A waveguide of width 3 with three bulges

x | 0 | 3 | 5 | 6 | 12 | 13 | 15 | 17 | 19 | 23
ceiling | 3 | 5 | 4 | 4 | 3 | 2 | −2 | −3 | 0 | −1
floor | 0 | 0 | 0 | −1 | −3 | −2 | −3 | −4 | −4 | −4

Two hard walls run straight between these heights, and level beyond them. Bound the eigenvalues λₙ of −∇² below the continuum.

Bounds are rounded outwards (lower ones down, upper ones up), and all levels with the potential V are rounded down. Gaps and percentages come from the printed numbers.

The continuum's edge is π²/9 = 1.096623. A cross-section of width w costs at least V = π²/w², so the lowest level of −f″ + Vf is a lower bound. Trial states f(x) times the local transverse ground state instead see W = V + (π²(a² + ab + b²)/3 + (a − b)²/4)/w², where a and b are the floor's and ceiling's slopes. So every level of −f″ + Wf is an upper bound (Born–Huang).

x | w | a, b | Ww²
0 to 3 | 3 to 5 | 0, 2/3 | 31π²/27 + 1/9 = 11.44
3 to 5 | 5 to 4 | 0, −1/2 | 13π²/12 + 1/16 = 10.75
5 to 6 | 4 to 5 | −1, 0 | 4π²/3 + 1/4 = 13.41
6 to 12 | 5 to 6 | −1/3, −1/6 | 115π²/108 + 1/144 = 10.52
12 to 13 | 6 to 4 | 1, −1 | 4π²/3 + 1 = 14.16
13 to 15 | 4 to 1 | −1/2, −2 | 11π²/4 + 9/16 = 27.70
15 to 17 | 1 | −1/2, −1/2 | 5π²/4 = 12.34
17 to 19 | 1 to 4 | 0, 3/2 | 7π²/4 + 9/16 = 17.83
19 to 23 | 4 to 3 | 0, −1/4 | 49π²/48 + 1/64 = 10.09

At the energy edge − κ², the solution that decays on the left starts with f′/f = κ. By Sturm, a level lies lower exactly if f has a node or ends with f′/f < −κ. In unit steps, integrate with each step's least V at κ = 0.85, and with its largest W at κ = 0.77. The integration carries unrounded values.

to x | w there | least V | f′/f | largest W | f′/f
1 | 11/3 | 0.734 | 0.666 | 1.271 | 0.857
2 | 13/3 | 0.526 | 0.496 | 0.851 | 0.661
3 | 5 | 0.395 | 0.346 | 0.609 | 0.466
4 | 9/2 | 0.395 | 0.273 | 0.531 | 0.337
5 | 4 | 0.487 | 0.302 | 0.672 | 0.376
6 | 5 | 0.395 | 0.248 | 0.838 | 0.506
7 | 31/6 | 0.370 | 0.195 | 0.421 | 0.277
8 | 16/3 | 0.347 | 0.140 | 0.394 | 0.126
9 | 11/2 | 0.326 | 0.080 | 0.370 | −0.012
10 | 17/3 | 0.307 | 0.011 | 0.348 | −0.179
11 | 35/6 | 0.290 | −0.075 | 0.327 | −0.453
12 | 6 | 0.274 | −0.193 | 0.309 | −1.285
13 | 4 | 0.274 | −0.370 | 0.885 | node
14 | 5/2 | 0.617 | −0.222 | 4.433 | –
15 | 1 | 1.579 | 0.783 | 27.704 | –
16 | 1 | 9.870 | 3.074 | 12.337 | –
17 | 1 | 9.870 | 3.081 | 12.337 | –
18 | 5/2 | 1.579 | 1.220 | 17.834 | –
19 | 4 | 0.617 | 0.678 | 2.853 | –
20 | 15/4 | 0.617 | 0.555 | 0.718 | –
21 | 7/2 | 0.702 | 0.567 | 0.824 | –
22 | 13/4 | 0.806 | 0.631 | 0.955 | –
23 | 3 | 0.934 | 0.721 | 1.121 | –

The first ends above −0.85 with no node, so no level is below 0.3741. The second has a node, so λ₁ ≤ 0.5038. These and finer steps give these levels, where with V only the first is a bound:

step | levels with V | with W
1 | 0.3888, 0.5476, 0.7484, 0.8955, 1.0246 | 0.4902, 0.7655, 0.9787, 1.09311
1/4 | 0.4079, 0.5896, 0.7915, 0.9534, 1.0808 | 0.4654, 0.7017, 0.9110, 1.0482
1/32 | 0.4141, 0.6035, 0.8064, 0.9725, 1.09419 | 0.4592, 0.6854, 0.8951, 1.0326

Cutting off a lead 1.5 widths down with a Robin wall of coefficient κ leaves a tail that costs at least its threshold minus κ². So λₙ is at least the smaller of that and the cut region's n-th level, which finite elements bound by Lehmann–Goerisch. The same functions, with tails that decay at the rate κ, give upper bounds. Binding is the edge minus the upper bound.

n | κ | lower | upper | binding/edge | gap/binding
1 | 0.8032 | 0.451285 | 0.451287 | 58.8% | 0.00031%
2 | 0.6673 | 0.651134 | 0.651136 | 40.6% | 0.00045%
3 | 0.4885 | 0.857925 | 0.857927 | 21.8% | 0.00084%
4 | 0.2822 | 1.01696 | 1.01697 | 7.26% | 0.013%

Neumann cuts at x = 0 and 23 leave level 5 at or above 1.143, so exactly four levels lie below the edge. Of the binding energies of the first four, in steps of 1/32, V gives 106%, 111%, 122% and 156%, and W gives 99%, 92%, 84% and 80%. The stepped V also has one spurious level.